Order of two Bloch levels at Γ in a tetragonal lattice with space group P4₂bc

A particle in the infinite continuum has H = −∇² + V, with

V = C₁ + 0.8 C₂ − C₃
C₁ = sin 2x sin y − sin x sin 2y
C₂ = cos 2x cos z − cos 2y cos z
C₃ = sin 2x sin y sin z + sin x sin 2y sin z

The coordinates are the phases bᵢ·r of the cell's reciprocal basis, so ∇² = ∂x² + ∂y² + 1.5∂z², with energies in units of ħ²b₁²/2m. Reciprocal vectors G = (h, j, l) have integer entries, and |G|² = h² + j² + 1.5l².

At Bloch vector k = (0, 0, 0), sector A is even under (x, y, z) → (−y + π, −x + π, z + π), and odd under (−x + π, y + π, z). Sector B is odd under (−x + π, y + π, z) and (−y + π, −x + π, z + π). Bound their lowest levels, E_A and E_B, and Δ = E_B − E_A.

Bounds are rounded outwards (lower ones down, upper ones up), and each term in a sum's upper bound is rounded up. Percentages and bounds on Δ come from the printed numbers.

Term by term V ≥ −(1×2 + 0.8×2 + 1×2) = −5.6, and subdividing the cell proves V ≥ v = −2.39.

Sector A has symmetrized waves of kinetic energy 1, 2, 2.5, …, of which eight are needed.

function | kinetic energy t | mean square
f₁ = cos x − cos y | 1 | 1
f₂ = sin x sin y | 2 | 1/4
f₃ = cos x cos z + cos y cos z | 2.5 | 1/2
f₄ = cos 2x cos y cos z + cos x cos 2y cos z | 6.5 | 1/4
f₅ = sin 2x sin 2y | 8 | 1/4
f₆ = sin 3x sin y + sin x sin 3y | 10 | 1/2
f₇ = cos 3x cos z + cos 3y cos z | 10.5 | 1/2
f₈ = sin 3x sin y sin z − sin x sin 3y sin z | 11.5 | 1/4

C₁f₁ = f₂ − f₅ + (1/2) f₆
C₂f₁ = (1/2) f₃ − f₄ + (1/2) f₇
C₃f₁ = (1/2) f₈
Vf₁ = f₂ + 0.4 f₃ − 0.8 f₄ − f₅ + 0.5 f₆ + 0.4 f₇ − 0.5 f₈

So f₁ has energy θ = 1, and squared couplings (after normalization) w₂ = 1²/4 = 0.25, w₃ = 0.4²/2 = 0.08, w₄ = 0.8²/4 = 0.16, w₅ = 1²/4 = 0.25, w₆ = 0.5²/2 = 0.125, w₇ = 0.4²/2 = 0.08 and w₈ = 0.5²/4 = 0.0625. W = V − v is nonnegative with mean 2.39 in f₁, so Cauchy–Schwarz gives W ≥ |Wf₁⟩⟨Wf₁|/⟨f₁, Wf₁⟩ (Aronszajn). This rank-one term lifts the lowest level of −∇² + v from −1.39 to at least E, for any E between that and the next level, −0.39, at which Σ w/(t + v − E) ≤ 2.39²/(E + 1.39) − 2.39. At E = −0.47 the left side is 0.25/0.08 + 0.08/0.58 + 0.16/4.58 + 0.25/6.08 + 0.125/8.08 + 0.08/8.58 + 0.0625/9.58 ≤ 3.125 + 0.138 + 0.035 + 0.042 + 0.016 + 0.010 + 0.007 = 3.373 and the right is at least 3.818, so E_A ≥ −0.47. V averages 0 in f₂, so f₁ + u f₂ has energy (1 + 0.5 u + 0.5 u²)/(1 + 0.25 u²), and u = −0.83 gives E_A ≤ 0.80.

Sector B starts at t = 1, 2.5, 2.5, …, of which eight are needed.

function | t | mean square
g₁ = cos x + cos y | 1 | 1
g₂ = cos x cos z − cos y cos z | 2.5 | 1/2
g₃ = sin x sin y sin z | 3.5 | 1/8
g₄ = cos 2x cos y cos z − cos x cos 2y cos z | 6.5 | 1/4
g₅ = sin 2x sin 2y sin z | 9.5 | 1/8
g₆ = sin 3x sin y − sin x sin 3y | 10 | 1/2
g₇ = cos 3x cos z − cos 3y cos z | 10.5 | 1/2
g₈ = sin 3x sin y sin z + sin x sin 3y sin z | 11.5 | 1/4

C₁g₁ = (1/2) g₆
C₂g₁ = (1/2) g₂ + g₄ + (1/2) g₇
C₃g₁ = g₃ + g₅ + (1/2) g₈
Vg₁ = 0.4 g₂ − g₃ + 0.8 g₄ − g₅ + 0.5 g₆ + 0.4 g₇ − 0.5 g₈

Here θ = 1, and w₂ = 0.4²/2 = 0.08, w₃ = 1²/8 = 0.125, w₄ = 0.8²/4 = 0.16, w₅ = 1²/8 = 0.125, w₆ = 0.5²/2 = 0.125, w₇ = 0.4²/2 = 0.08 and w₈ = 0.5²/4 = 0.0625. Now W has mean 2.39, and E = 0.05 lies between −1.39 and 0.11. The sum is 0.08/0.06 + 0.125/1.06 + 0.16/4.06 + 0.125/7.06 + 0.125/7.56 + 0.08/8.06 + 0.0625/9.06 ≤ 1.334 + 0.118 + 0.040 + 0.018 + 0.017 + 0.010 + 0.007 = 1.544, against 2.39²/1.44 − 2.39 ≥ 1.576, so E_B ≥ 0.05. V averages 0 in g₂, so g₁ + u g₂ has energy (1 + 0.4 u + 1.25 u²)/(1 + 0.5 u²), and u = −0.26 gives E_B ≤ 0.95.

So far −0.75 ≤ Δ ≤ 1.42, which leaves the order open. Now let P project on a sector's n functions of least kinetic energy, listed above or not. Ritz's upper bound ignores the rest. Schur's lower bound keeps the couplings to them, but lowers V to −2.39 among them. Aronszajn's lowers W = V + 2.39 ≥ 0 to WP(PWP)⁻¹PW, and also bounds the second level, which Temple's inequality needs.

sector | n | Ritz (upper) | Schur | Aronszajn | Temple | (upper − best lower)/splitting | time
A | 1 | 1.00 | −0.58 | −0.47 | no bound | 844% | 4 ms
A | 4 | 0.75 | 0.59 | 0.61 | 0.04 | 80% | 4 ms
A | 9 | 0.709 | 0.620 | 0.625 | 0.200 | 48% | 5 ms
A | 20 | 0.6457 | 0.6430 | 0.6431 | 0.6195 | 1.5% | 6 ms
A | 44 | 0.64364 | 0.64347 | 0.64348 | 0.64056 | 0.092% | 8 ms
A | 97 | 0.64349178 | 0.64349142 | 0.64349142 | 0.64348039 | 0.00021% | 24 ms
B | 1 | 1.00 | 0.00 | 0.05 | no bound | 545% | 4 ms
B | 3 | 0.95 | 0.54 | 0.62 | −6.56 | 189% | 5 ms
B | 8 | 0.863 | 0.802 | 0.805 | 0.536 | 33% | 5 ms
B | 18 | 0.827 | 0.815 | 0.815 | 0.754 | 6.9% | 6 ms
B | 40 | 0.81789 | 0.81773 | 0.81773 | 0.81532 | 0.092% | 9 ms
B | 90 | 0.8177493 | 0.8177475 | 0.8177476 | 0.8177078 | 0.00098% | 21 ms

Hence 0.17425582 ≤ Δ ≤ 0.17425788, and A is lower. Among all the levels at this k (uncertified), E_B is band 5.

First-order perturbation theory gives Δ = 0, missing the splitting. Second order gives 1 − 0.25/1 − 0.08/1.5 − 0.16/5.5 − 0.25/7 − 0.125/9 − 0.08/9.5 − 0.0625/10.5 ≈ 0.6036 for A, which is provably too low, by about 23% of |Δ|. For B it gives 1 − 0.08/1.5 − 0.125/2.5 − 0.16/5.5 − 0.125/8.5 − 0.125/9 − 0.08/9.5 − 0.0625/10.5 ≈ 0.8246, which is provably too high, by about 3.9% of |Δ|.

Against E_A ≈ 0.6435, at n = 9 the Ritz value, 0.7081, is 0.0646 too high and the Schur bound, 0.6207, is 0.0228 too low. The omitted part of the state has mean kinetic energy 9.4 and mean potential −0.2 (uncertified), where the bound assumes −2.39. Giving every omitted function the least of their kinetic energies, 8, makes the Schur bound 0.5932, which multiplies its error by 2.2. Using the floor −5.6 instead makes the Schur bound 0.5225, which multiplies its error by 5.3.